Glauber dynamics of a lattice gas on the ruby lattice 3.4.6.4

Every site of the ruby lattice 3.4.6.4 (each site has 2 hexagon bonds and 2 triangle bonds) has a particle (●) or none (○). A configuration's weight has a factor 1/2 per hexagon bond with both ends occupied, 0 per triangle bond with both ends occupied and 1/3 per particle. At rate 1 each site is redrawn given the rest. Bound the generator's least nonzero decay rate Δ, for all large periodic systems whose sides are multiples of 6 cells.

All bounds and ranges are rounded outwards (lower limits down, upper ones up). The percentage width comes from the printed bounds.

Dobrushin's bound. A one-site difference between two coupled copies heals at rate 1. It spreads to a neighbour no faster than its influence, the total variation by which it changes that neighbour's law. So Δ ≥ 1 − Σ influence. Throughout, outside neighbours are treated as independent, even if shared or adjacent, which only adds cases. A site's law, as one neighbour (the partner) changes, with one row for each value of its odds:
other neighbours | odds ●:○ without the partner | P(●) if the partner is ●, ○ | influence
hexagon bond:
hexagon ●, triangle ●● | 0:1 | 0, 0 | 0
hexagon ●, triangle ○○ | 1:6 | 1/13, 1/7 | 6/91
hexagon ○, triangle ○○ | 1:3 | 1/7, 1/4 | 3/28
triangle bond:
hexagon ●●, triangle ● | 0:1 | 0, 0 | 0
hexagon ●●, triangle ○ | 1:12 | 0, 1/13 | 1/13
hexagon ●○, triangle ○ | 1:6 | 0, 1/7 | 1/7
hexagon ○○, triangle ○ | 1:3 | 0, 1/4 | 1/4
Here 1 − (2·3/28 + 2·1/4) gives Δ ≥ 2/7.

Pairs. Minus the generator is a sum H of projectors hₓ = 1 − (conditional average over site x), which commute unless adjacent, so H² ≥ H + Σ{h,h′} over bonds. Also {h,h′} ≥ −c(h + h′), with c the two sites' maximal correlation given the rest. The largest distinct values:
bond | their odds without each other | joint weights | c²
hexagon | 1:3, 1:3 | [[1,6], [6,18]] | 18²/(7·24·7·24) = 9/784
triangle | 1:3, 1:3 | [[0,1], [1,3]] | 1²/(1·4·1·4) = 1/16
So the largest c on each bond equals the largest influence, and this gains nothing on Dobrushin.

The coefficient of h may depend on the other sites, which h leaves alone. An exact check shows {h,h′} + ah + a′h′ ≥ 0 with these a, listed by the site's odds without its partner, for partner ●, ○ (a dash where h vanishes):
hexagon bond: 1:6 → 0.25, 0.06; 1:3 → 0.31, 0.07
triangle bond: 1:12 → –, 0.08; 1:6 → –, 0.15; 1:3 → –, 0.26
Over its bonds, a site's a add up to 2·0.25 + 2·0.08 = 0.66 amid hexagon ●●, triangle ○○; 0.06 + 0.31 + 2·0.15 = 0.67 amid hexagon ●○, triangle ○○; 2·0.07 + 2·0.26 = 0.66 amid hexagon ○○, triangle ○○. The largest possible sum is 0.67, so Δ ≥ 0.33.

Clusters. A semidefinite program shares the products in H² among the bonds and the connected sets of k sites, so that each set's Σb{h,h′} + Σah is ≥ 0 for every boundary. Then Δ ≥ 1 − Σa, summed over the sets that contain a site.
k | shapes | boundary cases | Δ ≥ (each a constant) | Δ ≥ (each a depends on the neighbours) | unknowns in the latter | seconds
2 | 2 | 14 | 0.285 | 0.360 | 7 | 0.03
3 | 3 | 70 | 0.545 | 0.583 | 34 | 0.09
4 | 7 | 335 | 0.572 | 0.601 | 99 | 0.6
Without the positive products of non-neighbours, k = 4 gives 0.584.

Upper bound. Δ ≤ ⟨H²⟩/⟨H⟩ for any test function. Take Σεₓuₓ, with u = 1, 0 on ●, ○ and ε having phases in multiples of π/3 whose differences have mean cosine −1 on hexagon bonds and −1/2 on triangle bonds (averaging over the pattern's symmetric images gives every such bond that mean). With dₓ = hₓuₓ, the ratio is 1 + 2Σ_bonds Re(ε*ε′)⟨dd′⟩/Σ_sites |ε|²⟨d²⟩. Each average lies between its extremes over all boundary conditions of a surrounding patch:
patch | ⟨d²⟩ | ⟨dd′⟩ hexagon | ⟨dd′⟩ triangle | Δ ≤
8 sites (0.01 s) | 0.106 to 0.149 | 0.0067 to 0.0131 | 0.0221 to 0.0345 | 0.762
10 sites (0.01 s) | 0.108 to 0.141 | 0.0067 to 0.0121 | 0.0223 to 0.0303 | 0.747
14 sites (0.02 s) | 0.109 to 0.12 | 0.00713 to 0.00975 | 0.0234 to 0.0269 | 0.687
20 sites (0.6 s) | 0.113 to 0.119 | 0.00717 to 0.00807 | 0.0239 to 0.0258 | 0.679
Per cell, the last is 1 + (−12·0.00717 − 6·0.0239)/(6·0.119). So 0.601 ≤ Δ ≤ 0.679, a width of 11% of the upper bound.